Testing second-order perturbation theory for a hindered plane rotor

(a) A plane rotor has H = −d²/dθ² + V with V = −cos θ + 6 cos 2θ, on 2π-periodic functions and in units of its rotational constant. E₀ is its lowest energy. Let C be the energy through second order in P = V. First order is too high and the second-order term is negative, which suggests E₀ ≥ C. Prove or refute this.
(b) As in (a), with V = −3 cos θ + 6 cos 2θ.

Bounds are rounded outwards (lower ones down, upper ones up). Gaps and percentages come from the rounded numbers as printed.

(a) The ground state has no node, so work among states even in θ. With c = cos θ ∈ [−1, 1], V = 12c² − c − 6.

Without P = 12c² − c − 6 the state is φ = 1, at energy 0. Averaging over the normalized measure, ⟨cⁿ⁺²⟩/⟨cⁿ⟩ = (n + 1)/(n + 2) and odd moments vanish, so ⟨c²⟩ = 1/2 and ⟨c⁴⟩ = 3/8. Then the first order is ⟨12c² − c − 6⟩ = 6 − 6 = 0. The correction gφ solves −g″ = −12c² + c + 6, and matching powers gives g = c − 3c². The second order is
  ⟨gP⟩ = ⟨−36c⁴ + 15c³ + 17c² − 6c⟩ = −27/2 + 17/2 = −5
so C = −5.

For real W(θ), integrating ‖ψ′ + Wψ‖² by parts gives H = A†A + U, with A = d/dθ + W and U = V + W′ − W². As A†A ≥ 0, E₀ ≥ inf U, and a number lies under U if the difference can be written with no negative term. With W = ac sin θ, U = a²c⁴ + (−a² + 2a + 12)c² − c − a − 6, and inf U is largest near a = −2.74. For W = −3c sin θ,
  W′ = 3 − 6c² and W² = 9c² − 9c⁴
  U = 9c⁴ − 3c² − c − 3
  U + 15/4 = 9c⁴ − 3c² − c + 3/4 = 9(c² − 1/4)² + (3/2)(c − 1/3)² + 1/48 ≥ 0
so E₀ ≥ −15/4 = −3.75. That exceeds C, so the claim is true here.

Upper bound. The mean energy of any trial state is at least E₀. Take ψ = 1 + c/2, so that ψ′ = −(1/2) sin θ. Averaging over the normalized measure, ⟨cⁿ⁺²⟩/⟨cⁿ⟩ = (n + 1)/(n + 2) and odd moments vanish, so ⟨c²⟩ = 1/2 and ⟨c⁴⟩ = 3/8. Then
  norm = ⟨c²/4 + c + 1⟩ = 1/8 + 1 = 9/8
  kinetic = ⟨−c²/4 + 1/4⟩ = −1/8 + 1/4 = 1/8
  potential = ⟨3c⁴ + 47c³/4 + 19c²/2 − 7c − 6⟩ = 9/8 + 19/4 − 6 = −1/8
and E₀ ≤ (1/8 − 1/8)/(9/8) = 0.

A more flexible state does better. Take ψ = 1 − c², so that ψ′ = 2c sin θ. With ⟨c⁶⟩ = 5/16 as well,
  norm = ⟨c⁴ − 2c² + 1⟩ = 3/8 − 1 + 1 = 3/8
  kinetic = ⟨−4c⁴ + 4c²⟩ = −3/2 + 2 = 1/2
  potential = ⟨12c⁶ − c⁵ − 30c⁴ + 2c³ + 24c² − c − 6⟩ = 15/4 − 45/4 + 12 − 6 = −3/2
and E₀ ≤ (1/2 − 3/2)/(3/8) = −8/3 < −2.66.

So −3.75 ≤ E₀ ≤ −2.66, a gap of 34% of the zero-point energy (3.16). Numerically (uncertified) E₀ ≈ −2.862. On the same scale the lower bound misses it by 28%, and the upper bounds 0.00 and −2.66 by 91% and 6.4%. C = −5 lies below the numerical E₀ by 68% of that scale.

(b) With c = cos θ ∈ [−1, 1], V = 12c² − 3c − 6.

Without P = 12c² − 3c − 6 the state is φ = 1, at energy 0. Averaging over the normalized measure, ⟨cⁿ⁺²⟩/⟨cⁿ⟩ = (n + 1)/(n + 2) and odd moments vanish, so ⟨c²⟩ = 1/2 and ⟨c⁴⟩ = 3/8. Then the first order is ⟨12c² − 3c − 6⟩ = 6 − 6 = 0. The correction gφ solves −g″ = −12c² + 3c + 6, and matching powers gives g = 3c − 3c². The second order is
  ⟨gP⟩ = ⟨−36c⁴ + 45c³ + 9c² − 18c⟩ = −27/2 + 9/2 = −9
so C = −9.

With W = ac sin θ, U = a²c⁴ + (−a² + 2a + 12)c² − 3c − a − 6, and inf U is largest near a = −2.35. For W = −2c sin θ,
  W′ = 2 − 4c² and W² = 4c² − 4c⁴
  U = 4c⁴ + 4c² − 3c − 4
  U + 73/16 = 4c⁴ + 4c² − 3c + 9/16 = 4(c − 3/8)² + 4c⁴ ≥ 0
so E₀ ≥ −73/16 > −4.57. That exceeds C, so the claim is true here.

Upper bound. Take ψ = 1 + c, so that ψ′ = −sin θ. Averaging over the normalized measure, ⟨cⁿ⁺²⟩/⟨cⁿ⟩ = (n + 1)/(n + 2) and odd moments vanish, so ⟨c²⟩ = 1/2 and ⟨c⁴⟩ = 3/8. Then
  norm = ⟨c² + 2c + 1⟩ = 1/2 + 1 = 3/2
  kinetic = ⟨−c² + 1⟩ = −1/2 + 1 = 1/2
  potential = ⟨12c⁴ + 21c³ − 15c − 6⟩ = 9/2 − 6 = −3/2
and E₀ ≤ (1/2 − 3/2)/(3/2) = −2/3 < −0.66.

A more flexible state does better. Take ψ = 1 + c/5 − 4c²/5, so that ψ′ = (8c/5 − 1/5) sin θ. With ⟨c⁶⟩ = 5/16 as well,
  norm = ⟨16c⁴/25 − 8c³/25 − 39c²/25 + 2c/5 + 1⟩ = 6/25 − 39/50 + 1 = 23/50
  kinetic = ⟨−64c⁴/25 + 16c³/25 + 63c²/25 − 16c/25 + 1/25⟩ = −24/25 + 63/50 + 1/25 = 17/50
  potential = ⟨192c⁶/25 − 144c⁵/25 − 108c⁴/5 + 57c³/5 + 504c²/25 − 27c/5 − 6⟩ = 12/5 − 81/10 + 252/25 − 6 = −81/50
and E₀ ≤ (17/50 − 81/50)/(23/50) = −64/23 < −2.78.

So −4.57 ≤ E₀ ≤ −2.78, a gap of 58% of the zero-point energy (3.10). Numerically (uncertified) E₀ ≈ −3.085. On the same scale the lower bound misses it by 48%, and the upper bounds −0.66 and −2.78 by 78% and 9.8%. C = −9 lies below the numerical E₀ by 191% of that scale.